Is there a gap in a chain that penalizes one entangled pair state?

Each site of an infinite chain has the states |0⟩, |1⟩, |2⟩, and H = Σhᵢ, where hᵢ acts on 2 consecutive sites as P₁ + P₂, with orthogonal projectors on
P₁: |01⟩ − |12⟩ + 3|20⟩
P₂: |21⟩
Bound Δ, the infimum of the positive spectrum over all finite defects and domain walls between zero-energy states.

All bounds are rounded outwards (lower ones down, upper ones up). The percentage width comes from the printed bounds, as does the percentage after “at least”, which is rounded down.

Up to period 3, the repeating patterns on which no term acts are 0, 1 and 2.

Upper bounds. H maps a finite defect in such patterns only to other shapes and positions of it, and any positive level among these is at least Δ (z is the Bloch phase per step, tried at ±1). A search of hundreds of defects for low levels gave these examples:
- …000 1 222… and …000 20 222… form a closed class, which travels in steps of 1. On it 11H = [[2−z−z⁻¹,3−3z⁻¹], [3−3z,9]]. At z = 1 there is 1 zero mode, and the next level is 9/11.
- …111 2 000… and …111 01 000… form a closed class, which travels in steps of 1. On it 11H = [[10−3z−3z⁻¹,−1+3z⁻¹], [−1+3z,1]]. At z = 1 there is 1 zero mode, and the next level is 5/11.
- …222 0 111… and …222 12 111… form a closed class, which travels in steps of 1. On it 11H = [[10+3z+3z⁻¹,−3−z⁻¹], [−3−z,23]]. At z = −1 the lowest level is (27 − √377)/22 ≤ 0.344706.

On 3 sites, h₁+h₂ splits the strings on which it acts into connected classes:
001 012 020 122 202: [[1,−1,3,0,0], [−1,2,−3,−1,3], [3,−3,9,0,0], [0,−1,0,1,−3], [0,3,0,−3,9]]/11, eigenvalues 0 (×3), 10/11, 12/11
010 101 112 120 200: [[1,0,0,−1,3], [0,1,−1,3,0], [0,−1,1,−3,0], [−1,3,−3,10,−3], [3,0,0,−3,9]]/11, eigenvalues 0 (×3), 8/11, 14/11
011 121 201 212 220: [[1,−1,3,0,0], [−1,12,−3,0,0], [3,−3,10,−1,3], [0,0,−1,12,−3], [0,0,3,−3,9]]/11, characteristic polynomial x(11x² − 19x + 7)(11x² − 25x + 13), eigenvalues 0, (19 − √53)/22, (25 − √53)/22, (19 + √53)/22, (25 + √53)/22
021 (and 3 more with this spectrum): 1

A short certificate, checked exactly, is M = 0.55{h₁,h₂} + 0.45{h₂,h₃} + {h₁,h₃} + ΣᵢΣ_P aᵢ(P) Pᵢ ≥ 0, where h = ΣP:
projector | a₁, a₂, a₃ | 1 − Σa
P₁ | 0.22, 0.35, 0.17 | 0.26
P₂ | 0.17, 0.4, 0.17 | 0.26
The anticommutators have total weight 1 at each distance up to 2, as in H², and farther terms commute and have products ≥ 0. So the translates of M add up to at most H² − 0.26H, and Δ ≥ 0.26.

Lower bounds. Let εₘ be the least nonzero level of m consecutive terms with open ends. Terms more than 1 apart commute, so their products are ≥ 0, and ‖h‖ ≤ 1. Squaring the block and adding its translates, as Knabe did, then gives Δ ≥ (mεₘ − 1)/(m − 1). Gosset and Mozgunov's weights j(m + 1 − j) on the terms give (28/27)(ε₆ − 3/28) at m = 6. More flexibly, a semidefinite program makes Σᵢⱼhᵢhⱼ/(m − |i − j|) − γΣhᵢ/m + Y⊗1 − 1⊗Y ≥ 0 on the block, where Y acts on the excited states of m − 1 terms, within each class of strings that they connect. Over all translates Y cancels and only distant products are missing, so H² ≥ γH and Δ ≥ γ.
m | largest matrix | εₘ ≥ | in the class of | Knabe | Gosset–Mozgunov | unknowns in Y | γ | seconds
2 | 5 | 0.5327 | 011 | 0.0654 | 0.0654 | 2 | 0.0654 | 0.02
3 | 15 | 0.4602 | 0010 | 0.1903 | 0.2225 | 20 | 0.344705 | 0.05
4 | 29 | 0.4301 | 01111 | 0.240 | 0.273 | – | not run | 0.02
5 | 87 | 0.4065 | 011111 | 0.258 | 0.288 | – | not run | 0.05
6 | 181 | 0.3913 | 0111111 | 0.269 | 0.294 | – | not run | 0.2

What mattered at m = 3. Each version of that inequality is limited by a worst block state (uncertified), whose products at distance 0, 1, … add up to about the best γ, in units of its energy. With Y = 0 it has 18, 50, 32% of its energy on successive terms, whereas Y forces equal shares.
version | % of its energy in the leading parts of h | products by distance | γ
Y = 0 | P₁: 71, P₂: 29 | 1.000, −0.811, 0.008 | 0.197
no products beyond distance 1 | P₁: 73, P₂: 27 | 1.000, −0.786 | 0.214
full | P₁: 94, P₂: 6 | 1.000, −0.718, 0.062 | 0.344705

So 0.344705 ≤ Δ ≤ 0.344706, a width of under 0.001% of the upper bound. The level ε₆ exceeds Δ by at least 13%.